Young-diagram inequalities for an SU(4) strip with three sites, one triangle and one square per cell

For each n ∈ ℤ, the sites aₙ, bₙ and cₙ have four states (colours), P swaps two sites, and

H = Σₙ [2 [P(aₙ, bₙ) + P(bₙ, cₙ)] + P(aₙ, cₙ) + P(bₙ, aₙ₊₁) + P(cₙ, bₙ₊₁)].

Bound the ground-state energy per cell, e, in exact rationals.

Bounds and percentage ranges are rounded outwards (lower ends down, upper ends up), but values after ≈ are rounded to the nearest. The gap and percentages come from the printed bounds.

Averaged over n, let x = ⟨P(aₙ, bₙ) + P(bₙ, cₙ)⟩/2, y = ⟨P(aₙ, cₙ)⟩ and z = ⟨P(bₙ, aₙ₊₁) + P(cₙ, bₙ₊₁)⟩/2, so that e = 4x + y + 2z. A block here is two groups of sites, with one coupling inside each and one between them. The sum P(A) of all swaps in a group equals Σ(column − row) over the boxes of its Young diagram, which has at most four rows and is written by row lengths. The swaps across are P(A; B) = P(A ∪ B) − P(A) − P(B), and α⊗β → γ gives the diagrams of A, B and A ∪ B. A block's lowest level, averaged over its images under the lattice's symmetries, is a linear inequality on the means, and a linear program combines these.

Single bonds give x ≥ −1, y ≥ −1 and z ≥ −1, so e ≥ −4 − 1 − 2 = −7. Such blocks of three or four gain nothing in x, y and z alone.

Blocks of five sites:
- P(c₁, a₂, c₂, a₃; b₂) is least for [211]⊗[1] → [2111], at −5 + 2 = −3, so x + z ≥ −3/2 (the last optimum had −2).
Then e = 2x + 2(x + z) + y ≥ −2 − 3 − 1 = −6. An optimal point is x = −1, y = −1, z = −1/2. Such blocks of six gain nothing in x, y and z alone.

Bring in the uncoupled p = ⟨P(aₙ, aₙ₊₁) + P(cₙ, cₙ₊₁)⟩/2, which must cancel in the end:
- P(a₁, b₁, b₂, c₂; c₁, a₂) is least for [211]⊗[2] → [2211], at −5 + 2 − 1 = −4, tied with [22]⊗[11] → [2211], [22]⊗[2] → [222] and [31]⊗[11] → [3111], so x + y + z + p ≥ −2.
- 2P(a₁, a₂; b₁) − P(a₁, a₂) is least for [11]⊗[1] → [111], at 2(−3 + 1) − (−1) = −3, tied with [2]⊗[1] → [21], so 2x + 2z − p ≥ −3.
Then e = 2x + (2/3)(x + y + z + p) + (2/3)(2x + 2z − p) + (1/3)y ≥ −2 − 4/3 − 2 − 1/3 = −17/3 ≈ −5.6667. An optimal point is x = −1, y = −1, z = −1/3, p = 1/3.

Bring in the uncoupled q = ⟨P(cₙ, aₙ₊₁)⟩, r = ⟨P(bₙ, bₙ₊₁)⟩ and t = ⟨P(aₙ, bₙ₊₁) + P(bₙ, cₙ₊₁)⟩/2, which must cancel in the end:
- 3P(a₁, c₁, a₂; b₁) − P(a₁, c₁, a₂) is least for [111]⊗[1] → [1111], at 3(−6 + 3) − (−3) = −6, tied with [21]⊗[1] → [211] and [3]⊗[1] → [31], so 6x − y + 3z − p − q ≥ −6.
- 2P(b₁, c₁, a₂, b₂; a₁, c₂) + 3P(b₁, c₁, a₂, b₂) is least for [1111]⊗[11] → [2211], at 2(−5 + 6 + 1) + 3×(−6) = −14, tied with [1111]⊗[2] → [3111] and [211]⊗[2] → [2211], so 10x + 4y + 6z + 4p + 3q + 3r + 4t ≥ −14.
- 3P(a₁, b₁, b₂; c₁) − P(a₁, b₁, b₂) is least for [111]⊗[1] → [1111], at 3(−6 + 3) − (−3) = −6, tied with [21]⊗[1] → [211] and [3]⊗[1] → [31], so 2x + 3y + 3z − r − t ≥ −6.
- 2P(a₁, b₂; c₁) − P(a₁, b₂) is least for [11]⊗[1] → [111], at 2(−3 + 1) − (−1) = −3, tied with [2]⊗[1] → [21], so 2y + 2z − t ≥ −3.
Then e = (10/7)x + (3/14)(6x − y + 3z − p − q) + (1/14)(10x + 4y + 6z + 4p + 3q + 3r + 4t) + (3/14)(2x + 3y + 3z − r − t) + (1/14)(2x + 2z − p) + (1/7)y + (1/14)(2y + 2z − t) ≥ −10/7 − 9/7 − 1 − 9/7 − 3/14 − 1/7 − 3/14 = −39/7 ≈ −5.5714. An optimal point is x = −1, y = −1, z = −2/7, p = 3/7, q = −2/7, r = −2/7, t = 3/7.

All two-group blocks of up to six among seven consecutive sites (ordered a₁, b₁, c₁, a₂, …), with 12 unknowns, give e ≥ −11/2 = −5.5 from 6 inequalities, a separate certificate that is not printed. The uncoupled p, q, r and t were picked with hindsight, by trying subsets of the means in this program's certificate.

From above, take products of antisymmetrized blocks. A swap is −1 inside one, and between blocks its mean is the chance of equal colours. Periods of 1, 2, 3 and 4 cells were searched.
- Single sites, repeated every cell: give colour 1 to a₁, colour 2 to b₁ and colour 3 to c₁. Then x = 0, y = 0 and z = 0, so e ≤ 0.
- Pairs, repeated every four cells: antisymmetrize a₁b₁ in colours {1, 2}, b₂c₂ in colours {1, 2}, a₃b₃ in colours {3, 4} and b₄c₄ in colours {3, 4}; give colour 1 to c₃, a₄ and colour 3 to c₁, a₂. Then x = (−4×1 + 4×0)/8 = −1/2, y = 0 and z = 0, so e ≤ −2.
- Up to four sites, repeated every two cells: antisymmetrize a₁b₁c₁ in colours {1, 2, 3} and a₂b₂c₂ in colours {1, 2, 4}. Then x = −1, y = −1 and z = 2/9, so e ≤ −41/9 ≈ −4.5556.

Numerically, weighted clusters of 8 sites certify e ≥ −5.190 (1 s for the best cluster tried), and a matrix-product state of bond dimension 32 certifies e ≤ −4.930 (8 s). The gap between the rational bounds −11/2 (from all two-group blocks) and −41/9 is 0.944, about 14% of the best upper bound's depth below the infinite-temperature energy of 1.75. By the numerical bounds, the rational lower bound's own error is 32 to 61% of that gap.

The matrix-product state has x = −0.964, y = −0.936, z = −0.069, p = 0.174, q = −0.007, r = 0.165 and t = 0.251 (uncertified). Its excess over −39/7, which includes its own error, is the sum of each inequality's slack times its multiplier:

inequality | slack | multiplier | product
x ≥ −1 | 0.036 | 10/7 | 0.051
6x − y + 3z − p − q ≥ −6 | 0.778 | 3/14 | 0.167
10x + 4y + 6z + 4p + 3q + 3r + 4t ≥ −14 | 2.376 | 1/14 | 0.170
2x + 3y + 3z − r − t ≥ −6 | 0.641 | 3/14 | 0.137
2x + 2z − p ≥ −3 | 0.760 | 1/14 | 0.054
y ≥ −1 | 0.064 | 1/7 | 0.009
2y + 2z − t ≥ −3 | 0.739 | 1/14 | 0.053

These products, from the rounded means, add up to 0.641.

With coupling J on the y and z bonds, e = 4x + Jy + 2Jz. Leaving out the uncoupled pairs, the inequalities above give:

J | optimal x, y, z | e ≥
0 to 2 | −1, −1, −1/2 | −4 − 2J
2 to 8 | −1/2, −1, −1 | −2 − 3J